Weighted clusters for the spin-1 bilinear-biquadratic model on a bond-depleted triangular lattice, J = (0.6, 0.5, 1), b = −2

Spins 1 sit on an infinite triangular lattice with 2/7 of its bonds removed. Its 2D cell has seven sites (A, B1 to B6), and B3(−1,1) is B3 shifted by (−1,1) cells. Each cell's 15 bonds form three symmetry classes:
class 1, J₁ = 0.6: B1–B5, B1–B6, B2–B3, B2–B4, B3–B4, B5–B6 (making triangles)
class 2, J₂ = 0.5: A–B1, A–B2, A–B3(−1,1), A–B4(−1,0), A–B5(0,1), A–B6(−1,1) (making six-arm stars)
class 3, J₃ = 1: B1–B3(−1,0), B2–B6, B4–B5(0,1) (making dimers)
H = Σ J [Sᵢ·Sⱼ + b (Sᵢ·Sⱼ)²] counts each bond once, with b = −2 and ħ = 1. Bound the ground-state energy per site, e.

Bounds are rounded outwards (lower ones down, upper ones up). Gaps and percentages come from the printed numbers.

Let c₁, c₂, c₃ be the means of ⟨S·S⟩ over each class and q₁, q₂, q₃ those of ⟨(S·S)²⟩ over each class. Then e = (18/35)c₁ + (3/7)c₂ + (3/7)c₃ − (36/35)q₁ − (6/7)q₂ − (6/7)q₃. One bond has S·S = −2, −1, 1 at total spin 0, 1, 2, with levels −6, −1.8, −0.6 in class 1; −5, −1.5, −0.5 in class 2; −10, −3, −1 in class 3. Term by term, e ≥ −(6/7) × 6 − (6/7) × 5 − (3/7) × 10 > −13.7143.

Any state bounds e from above. These repeat a unit along the given cell vectors, perhaps with commuting or disjoint gates on top, so that interval arithmetic can evaluate them on the infinite lattice.
optimized unit | repeated by | e ≤
21 unentangled spins | (1,1) (1,−2) | −6.0709
one 10-site and two 9-site clusters | (2,0) (0,2) | −7.2312
one 10-site and two 9-site clusters joined by nine 3-site gates | (2,0) (0,2) | −7.3182

For Anderson's cluster bound, spread one cell's total couplings, 3.6 for c₁, 3 for c₂, 3 for c₃, −7.2 for q₁, −6 for q₂ and −6 for q₃, over the matching terms in a cluster, to make an operator W. Averaged over its symmetry copies, ⟨W⟩ = 7e in the ground state, so e ≥ λ/7 for its lowest eigenvalue λ. The weights can be tuned, and other terms added with weights that cancel over equivalent places, since neither changes that average. These are five of 38 clusters tried with tuned weights, each the best trade-off of bound and simplicity in its size range, except IV, picked as a weaker contrast:
I, B1 with its four neighbours: B1, B5, B6, A, B3(−1,0)
II, B1 with its four neighbours and one further site: B1, B5, B6, A, B3(−1,0), B4(−1,0)
III, a class-1 bond with its five neighbours and one further site: B1, B5, B6, B3(−1,0), A(0,−1), B4(0,−1), A, B4(−1,0)
IV, a class-3 bond with its six neighbours: B1, B3(−1,0), B5, B4(−1,0), A, A(0,−1), B6, B2(−1,0)
V, a class-1 triangle with its six neighbours: B1, B5, B6, B2, B3(−1,0), B4(0,−1), A, A(0,−1), A(1,−1)

The table has certified lower bounds on e, with the number of free weights in brackets. The gap is from a row's best bound to the best trial state's energy, relative to 3.6611, that state's depth below the infinite-temperature energy −128/35.
cluster | sites | bonds by class | equal weights | tuned weights | added pair terms | added four-site terms | gap | seconds
I | 5 | 3+1+1 | −8.9518 | −8.1300 (4) | −8.0336 (6) | none free | 20% | <0.1
II | 6 | 4+2+1 | −9.6219 | −8.0590 (8) | −8.0231 (12) | none free | 19% | 0.3
III | 8 | 4+4+2 | −8.5074 | −7.9732 (14) | −7.8930 (30) | −7.8802 (63) | 15% | 8
IV | 8 | 6+4+1 | −8.8110 | −8.0203 (6) | −7.9191 (10) | −7.9134 (13) | 16% | 1
V | 9 | 3+6+3 | −7.9669 | −7.8528 (2) | −7.8346 (4) | not run | 14% | 5
On V, tuned weights close 18% of the gap from −7.9669 and added pair terms 2.8%.

Number the sites of V from 1 to 9. Each row's terms share its weight evenly.
for | terms | equal weight | mean in a ground state of that W | tuned weight
c₁ | 1–2, 1–3, 2–3 | 3.6 | −0.526 | 3.6
c₂ | 1–7, 2–8, 3–9 | 1.5 | −0.618 | −0.9
c₂ | 4–7, 5–8, 6–9 | 1.5 | −1.189 | 3.9
c₃ | 1–5, 2–6, 3–4 | 3 | −1.184 | 3
q₁ | 1–2, 1–3, 2–3 | −7.2 | 2.150 | −7.2
q₂ | 1–7, 2–8, 3–9 | −3 | 2.148 | −6.8
q₂ | 4–7, 5–8, 6–9 | −3 | 2.900 | 0.8
q₃ | 1–5, 2–6, 3–4 | −6 | 2.831 | −6
Equal weights let q₂ be 2.148 on 1–7 but 2.900 on the equivalent 4–7. Tuning gives these two terms the weights −2.3 and 0.27, and both means become 2.417 in a mixture of the tuned W's lowest states. For total Sᶻ = 0, 1, 2, 3, 4, W's lowest levels are −54.9711, −54.9711, −53.8105, −52.2679, −47.0590, and no other sector goes below the least of them. With these rounded weights, interval Cholesky factorization proves W ≥ −54.9712, so e ≥ −7.8531. The table's −7.8528 comes from a separate certificate, with the weights tuned to seven decimals.

The best lower bound is the table's entry for V with added pair terms, whose certificate isn't printed. So −7.8346 ≤ e ≤ −7.3182, which is 1.2473 to 1.7637 below the unentangled state's −6.0709.
uncertified mean | optimum of cluster V | best trial state | difference × coefficient in e
c₁ | −0.4320 | −0.3033 | 0.0662
c₂ | −0.8995 | −0.5747 | 0.1392
c₃ | −1.3225 | −1.6625 | −0.1457
q₁ | 1.9261 | 1.6649 | 0.2687
q₂ | 2.4707 | 1.8596 | 0.5238
q₃ | 2.9880 | 3.3800 | −0.3360
The last column adds up to 0.5162, which differs from cluster V's gap of 0.5164 owing to rounding.

Retuning cluster III, without added terms, at other values of b gives these bounds, beside some of its uncertified means:
b | e ≥ | q₁ | q₂ | q₃
−3.5 | −13.0597 | 1.98 | 2.56 | 3.01
−3 | −11.3597 | 1.96 | 2.55 | 3.02
−2.5 | −9.6634 | 1.94 | 2.54 | 3.03
−1.5 | −6.2927 | 1.88 | 2.51 | 3.04
−1 | −4.6301 | 1.83 | 2.46 | 3.04
0 | −1.4761 | 1.63 | 2.26 | 2.57
Used as a trial state at another b, the original ground state has energy e + ((18/35)q₁ + (3/7)q₂ + (3/7)q₃)(b + 2), which can't be below that row's bound. Since e ≤ −7.3182, b = 0 gives (18/35)q₁ + (3/7)q₂ + (3/7)q₃ ≥ (−1.4761 + 7.3182)/2 ≥ 2.921 and b = −3.5 gives (18/35)q₁ + (3/7)q₂ + (3/7)q₃ ≤ (−13.0597 + 7.3182)/(−1.5) ≤ 3.828.